A one-dimensional mixture of three Bose gases with contact repulsion

Spinless particles fill an infinite line, with ħ = 1, total density 1 and pair potentials λc δ(x − x′). We bound the ground-state energy per particle, E, at λ = 0.05, 0.2, 0.5 and 2.

Species | Density | Mass | c with A | c with B | c with C
A (boson) | 0.3 | 1 | 2 | 1 | 2
B (boson) | 0.2 | 1 | 1 | 3 | 3
C (boson) | 0.5 | 1 | 2 | 3 | 3

Bounds on E and e(γ) are rounded outwards (lower ones down, upper ones up). Gaps come from the printed numbers.

A Lieb–Liniger gas of density n, inverse mass μ and coupling g has the energy density μn³e(γ)/2, with γ = g/(μn). Here e rises from γ at weak coupling to π²/3, and is enclosed from its integral equation, at the unrounded γ. The lowest state of any symmetry is bosonic, so this is a lower bound for any set of species that share μ and g. Split H into such pieces, where the μ's of those that hold a species add to at most its 1/mass, and the g's of those that hold a pair to at most its λc. The pieces' energies add to a lower bound.

λ | Piece | n | μ | g | γ | e(γ) ≥ | Energy
0.05 | ABC | 1 | 0.38 | 0.05 | 0.132 | 0.11244 | 0.021364
0.05 | AC | 0.8 | 0.34 | 0.05 | 0.184 | 0.15255 | 0.013278
0.05 | BC | 0.7 | 0.276 | 0.05 | 0.259 | 0.20723 | 0.009809
0.05 | B | 0.2 | 0.344 | 0.05 | 0.727 | 0.49752 | 0.000685
So E ≥ 0.04513. Unused coupling: BC 0.05.
0.2 | ABC | 1 | 0.42 | 0.2 | 0.476 | 0.3512 | 0.07375
0.2 | AC | 0.8 | 0.32 | 0.2 | 0.781 | 0.5271 | 0.04318
0.2 | BC | 0.7 | 0.26 | 0.2 | 1.10 | 0.6866 | 0.03062
0.2 | B | 0.2 | 0.32 | 0.2 | 3.13 | 1.384 | 0.00177
So E ≥ 0.1493. Unused coupling: BC 0.2.
0.5 | ABC | 1 | 0.43 | 0.5 | 1.16 | 0.7163 | 0.1540
0.5 | AC | 0.8 | 0.32 | 0.5 | 1.95 | 1.033 | 0.0846
0.5 | BC | 0.7 | 0.25 | 0.5 | 2.86 | 1.313 | 0.0563
0.5 | B | 0.2 | 0.32 | 0.5 | 7.81 | 2.128 | 0.0027
So E ≥ 0.297. Unused coupling: BC 0.5.
2 | ABC | 1 | 0.53 | 2 | 3.77 | 1.5366 | 0.4072
2 | AC | 0.8 | 0.31 | 1.96 | 7.90 | 2.1369 | 0.1696
2 | BC | 0.7 | 0.16 | 2.04 | 18.2 | 2.6776 | 0.0735
2 | A | 0.3 | 0.16 | 0.04 | 0.833 | 0.55472 | 0.0012
2 | B | 0.2 | 0.31 | 1.96 | 31.6 | 2.9115 | 0.0036
So E ≥ 0.655. Unused coupling: AC 0.04, BC 1.96.

From above, a group of species shares one Lieb–Liniger wavefunction, with μ averaged over its particles and g over its pairs. Groups that overlap are independent, and add the mean field λc n n′ for each two of their species. Separate domains divide the line; n is then the density inside one, and its energy is weighted by its share.

λ | Group | Domain (share) | n | μ | g | γ | e(γ) ≤ | Energy
0.05 | A | 1 (0.43) | 30/43 | 1 | 0.1 | 0.143 | 0.12164 | 0.008881
0.05 | B | 1 (0.43) | 20/43 | 1 | 0.15 | 0.323 | 0.25148 | 0.005440
0.05 | C | 2 (0.57) | 50/57 | 1 | 0.15 | 0.171 | 0.14289 | 0.027487
Mean field adds 0.006977, so E ≤ 0.04879.
0.2 | A | 1 (0.43) | 30/43 | 1 | 0.4 | 0.573 | 0.4102 | 0.02995
0.2 | B | 1 (0.43) | 20/43 | 1 | 0.6 | 1.29 | 0.7736 | 0.01674
0.2 | C | 2 (0.57) | 50/57 | 1 | 0.6 | 0.684 | 0.4739 | 0.09116
Mean field adds 0.02791, so E ≤ 0.1658.
0.5 | A | 1 (0.44) | 15/22 | 1 | 1 | 1.47 | 0.8488 | 0.0592
0.5 | B | 1 (0.44) | 5/11 | 1 | 1.5 | 3.30 | 1.428 | 0.0295
0.5 | C | 2 (0.56) | 25/28 | 1 | 1.5 | 1.68 | 0.9336 | 0.1861
Mean field adds 0.0682, so E ≤ 0.343.
2 | AB | 1 (0.46) | 25/23 | 1 | 3.36 | 3.09 | 1.376 | 0.4064
2 | C | 2 (0.54) | 25/27 | 1 | 6 | 6.48 | 1.981 | 0.4246
So E ≤ 0.831.

Method | λ = 0.05 | λ = 0.2 | λ = 0.5 | λ = 2
E ≥, pieces of one species (0.02 s per λ) | 0.02028 | 0.0619 | 0.112 | 0.197
E ≥, pieces of up to two species (0.05 s) | 0.03830 | 0.1245 | 0.244 | 0.508
E ≥, pieces of up to three species (0.07 s) | 0.04513 | 0.1493 | 0.297 | 0.655
E ≤, all independent | 0.05329 | 0.1940 | 0.443 | 1.518
E ≤, one group | 0.05105 | 0.1750 | 0.364 | 0.863
E ≤, all apart | 0.05703 | 0.1931 | 0.395 | 0.906
E ≤, best grouping | 0.04879 | 0.1658 | 0.343 | 0.831
best gap/upper bound | 7.5% | 10% | 13% | 21%